Bound states of a waveguide junction with three leads

· · · · ↑ · ·
· · · · A B ·
· · · · C · ·
· · · D E · ·
← F G H I J ·
· K L M · N O
· ↓ · P · Q ·

The lettered columns are 4, 5, 3, 4, 3 and 4 wide, and the rows, from the top, 3, 3, 4, 3, 3 and 4 high. Each arrow continues its row or column to infinity. With hard walls, bound the eigenvalues λₙ of −∇² below the continuum.

Bounds are rounded outwards (lower ones down, upper ones up). Gaps and binding energies come from the printed numbers.

The leads are 3 and 4 wide, so the continuum's edge is π²/16 = 0.6168503. Hersch's method gives each shared border its own number p, and adds p∫ψ² over that border to the energy on one side and −p∫ψ² on the other, which changes nothing in total. Each piece then separates into intervals with these Robin coefficients at their ends (∞ at walls), and λ₁ is at least the lowest piece's level. The table gives each interval's two coefficients and its ground state, with rounded constants and coordinates measured within the piece, and adds up the exact levels, each rounded down.

piece | x ends: ground state | y ends: ground state | level ≥
A | (∞, 0.92): sin(0.634x) | (−0.39, 0.6): sinh(0.371(3−y) + 0.72) | 0.402 − 0.138 = 0.264
B | (−0.92, ∞): sinh(0.912(3−x)) | (∞, ∞): sin(πy/3) | −0.833 + 1.096 = 0.263
C | (∞, ∞): sin(πx/4) | (−0.59, 0.39): cosh(0.597(3−y) + 0.78) | 0.616 − 0.357 = 0.259
D | (∞, −0.08): sin(0.467x) | (−0.19, ∞): sin(0.207(4−y)) | 0.218 + 0.042 = 0.260
E | (0.08, ∞): sin(0.438(4−x)) | (−0.03, 0.59): sin(0.260(4−y) + 0.42) | 0.191 + 0.067 = 0.258
F | (0.91, −0.16): sin(0.144x + 0.16) | (−0.05, ∞): sin(0.490(3−y)) | 0.020 + 0.239 = 0.259
G | (0.16, −0.16): exp(0.16x) | (0.02, ∞): sin(0.536(3−y)) | −0.026 + 0.287 = 0.261
H | (0.16, 0.23): cos(0.343x − 0.44) | (0.3, 0.19): cos(0.378y − 0.67) | 0.117 + 0.143 = 0.260
I | (−0.23, 0.59): sinh(0.177(4−x) + 0.31) | (∞, 0.03): sin(0.542y) | −0.032 + 0.293 = 0.261
J | (−0.59, ∞): sinh(0.547(3−x)) | (0.62, ∞): sin(0.753(3−y)) | −0.300 + 0.567 = 0.267
K | (∞, −0.07): sin(0.342x) | (0.6, 0.05): sin(0.379y + 0.56) | 0.117 + 0.143 = 0.260
L | (0.07, −0.05): sin(0.0220x + 0.30) | (∞, −0.02): sin(0.511y) | 0.0004 + 0.260 = 0.2604
M | (0.05, ∞): sin(0.554(3−x)) | (0.91, −0.3): sinh(0.209y + 0.23) | 0.306 − 0.044 = 0.262
N | (∞, 0.91): sin(0.806x) | (0.91, −0.62): sinh(0.614y + 0.82) | 0.649 − 0.377 = 0.272
O | (−0.91, ∞): sinh(0.909(4−x)) | (∞, ∞): sin(πy/3) | −0.826 + 1.096 = 0.270
P | (∞, ∞): sin(πx/3) | (∞, −0.91): sinh(0.909y) | 1.096 − 0.826 = 0.270
Q | (∞, ∞): sin(πx/3) | (∞, −0.91): sinh(0.909y) | 1.096 − 0.826 = 0.270

The leads at A and K, with p = −0.6, have π²/16 − 0.6² ≥ 0.256 and the lead at F, with p = −0.91, has π²/9 − 0.91² ≥ 0.268. So λ₁ ≥ 0.256.

Cutting off a lead 1.5 widths down with a Robin wall of coefficient κ leaves a tail that costs at least its threshold minus κ². So λₙ is at least the smaller of that and the cut region's n-th level, which finite elements bound by Lehmann–Goerisch. The same functions, with tails that decay at the rate κ, give upper bounds. Binding is the edge minus the upper bound.

n | widest lead's κ | lower | upper | binding/edge | gap/binding
1 | 0.566 | 0.296324 | 0.296333 | 52.0% | 0.0028%
2 | 0.5129 | 0.353623 | 0.353628 | 42.7% | 0.0019%
3 | 0.3689 | 0.480658 | 0.480669 | 22.1% | 0.0081%
4 | 0.2007 | 0.576530 | 0.576548 | 6.53% | 0.045%

Neumann cuts at the arrows' tails (Robin ones in narrower leads) leave level 5 at or above 0.7017, so exactly four levels lie below the edge. The maps give the trial probabilities in percent (uncertified), with the sign of ψ, or ± where both signs matter.

n = 1, with 1% in the leads:
 ·  ·  · <1 <1  ·
 ·  ·  · <1  ·  ·
 ·  ·  7 10  ·  ·
 5 21 16  7 <1  ·
 7 20  6  · <1 <1
 ·  · <1  · <1  ·

n = 2, with 1% in the leads:
  ·   ·   ·  <1  <1   ·
  ·   ·   ·  +1   ·   ·
  ·   · +11 +25   ·   ·
 −9 −10  +7 +12  <1   ·
−12 −12  <1   ·  <1  <1
  ·   ·  <1   ·  <1   ·

n = 3, with 4% in the leads:
  ·   ·   ·  +1  <1   ·
  ·   ·   ·  +2   ·   ·
  ·   ·  +2 +11   ·   ·
+12 ±12 −10  +2  <1   ·
+20 ±13 −11   ·  <1  <1
  ·   ·  <1   ·  <1   ·

n = 4, with 30% in the leads:
  ·   ·   · +46  +3   ·
  ·   ·   · +16   ·   ·
  ·   ·  <1  ±2   ·   ·
 <1  <1  −1  −1  <1   ·
 <1  +1  <1   ·  <1  <1
  ·   ·  <1   ·  <1   ·